11 repelling beads joined by 14 springs

Classical beads a to k move in a plane. Each of the springs ab, ad, aj, bc, cd, ce, ck, ef, fg, fi, fk, gh, hi, hj has the energy r²/2, and each of the 55 pairs of beads adds 1/r, r being their distance. Springs can cross. Enclose the lowest energy E₀.

Bounds are rounded outwards (lower ones down, upper ones up), the best c down, and energies in other dimensions up. Unless stated otherwise, gaps come from the printed bounds.

For any w > 0, 1/r ≥ m(w) − wr²/2 with m = (3/2)w^(1/3), and equality at w = 1/r³. Giving each pair a weight w leaves Σ m(w) plus a quadratic form in the positions, with the matrix Ω = L − L(w), where L is the springs' graph Laplacian and L(w) that of the weights. So Ω ⪰ 0 proves E₀ ≥ Σ m(w).

Equal weights. The degrees are 3, 2, 4, 2, 2, 4, 2, 3, 2, 2, 2, and det(λ − L) = λ(λ − 2)⁴(λ − 5)(λ² − 4λ + 2)(λ³ − 11λ² + 34λ − 22). Its lowest nonzero root, 0.5858, must cover the eigenvalue 11w of L(w), so w = 0.05325 (rounded down) and E₀ ≥ 31.03.

Paths. There are 14, 19, 14, 8 pairs at graph distances D = 1, 2, 3, 4. Try w = c/D³. By Cauchy–Schwarz a pair's r² is at most D times the sum of r² along a shortest path, so it loads each spring there by c/D², shared equally among such paths. The loads, divided by c, are
aj hj: 1 + 3/4 + 5/9 + 3/16 = 2.4931
ce ck ef fk: 1 + 3/4 + 3/9 + (5/2)/16 = 2.2396
bc cd fg fi: 1 + 3/4 + (5/2)/9 + (7/3)/16 = 2.1736
ab ad gh hi: 1 + 2/4 + (5/2)/9 + (5/3)/16 = 1.8819
Loads up to 1 keep Ω ⪰ 0, so c ≈ 0.4011. The unrounded c gives m ≈ 1.1062, 0.5531, 0.3687, 0.2766 and E₀ ≥ 33.37. Testing Ω directly allows c = 0.5153, for 36.27.

Free weights. E is convex in the Gram matrix of the beads, so its minimum in 10 dimensions is easy to find, and its unrounded distances give the best w, here rounded down.
pairs | D | r | w | m | r in 2D
ab ad gh hi | 1 | 1.265 | 0.493 | 1.1850 | 1.05–1.48
aj hj | 1 | 1.498 | 0.297 | 1.0008 | 1.57
bc cd fg fi | 1 | 1.370 | 0.388 | 1.0940 | 1.18–1.55
ce ck ef fk | 1 | 1.385 | 0.376 | 1.0826 | 1.18–1.57
ac fh | 2 | 1.962 | 0.132 | 0.7637 | 2.22
ah | 2 | 2.743 | 0.0484 | 0.5466 | 2.90
bd gi | 2 | 1.339 | 0.416 | 1.1198 | 1.05
be bk de dk eg ei gk ik | 2 | 2.527 | 0.0619 | 0.5934 | 1.75–3.12
bj dj gj ij | 2 | 2.493 | 0.0645 | 0.6016 | 2.09–2.94
cf | 2 | 2.188 | 0.0954 | 0.6854 | 2.36
ek | 2 | 1.312 | 0.442 | 1.1426 | 1.04
ae ak eh hk | 3 | 2.910 | 0.0406 | 0.5155 | 2.64–3.56
ag ai bh dh | 3 | 3.393 | 0.0256 | 0.4421 | 2.94–3.97
bf cg ci df | 3 | 3.127 | 0.0326 | 0.4792 | 2.74–3.67
cj fj | 3 | 2.769 | 0.0471 | 0.5417 | 3.05
af ch | 4 | 3.139 | 0.0323 | 0.4777 | 3.44
bg bi dg di | 4 | 3.734 | 0.0192 | 0.4017 | 2.59–4.68
ej jk | 4 | 3.151 | 0.0319 | 0.4757 | 2.81–3.85
Ω has the diagonal 1.372, 0.418, 2.1, 0.418, 0.445, 2.1, 0.418, 1.372, 0.418, 0.99, 0.445, and exact elimination finds only the positive pivots 1.37, 0.231, 0.712, 0.004, 0.145, 0.208, 0.03, 0.01, 0.002, 0.001. So E₀ ≥ 39.08. Weights of 14 digits (0.01 s) give 39.10, and with the best of 150 descents in 2D,
39.10 ≤ E₀ ≤ 40.19.

Relative to the upper bound, the gap is 23% with equal weights, 17% with paths, 9.8% with the best c and 2.7% with free weights. The relaxed optimum spans 5 dimensions (numerically), with Σx² = 19.2, 10.6, 0.897, 0.897, 0.861 along its principal axes. The trial has Σx² = 21.3, 13.4. Of the gap, from unrounded values, 3.0% is the quadratic form Ω, and the tangents lose 97.0%, led by the rows of be (18.8%), ab (12.8%) and bd (11.1%). The best energies found in 1D (50.46) and in 3D (39.13) obey the same bound.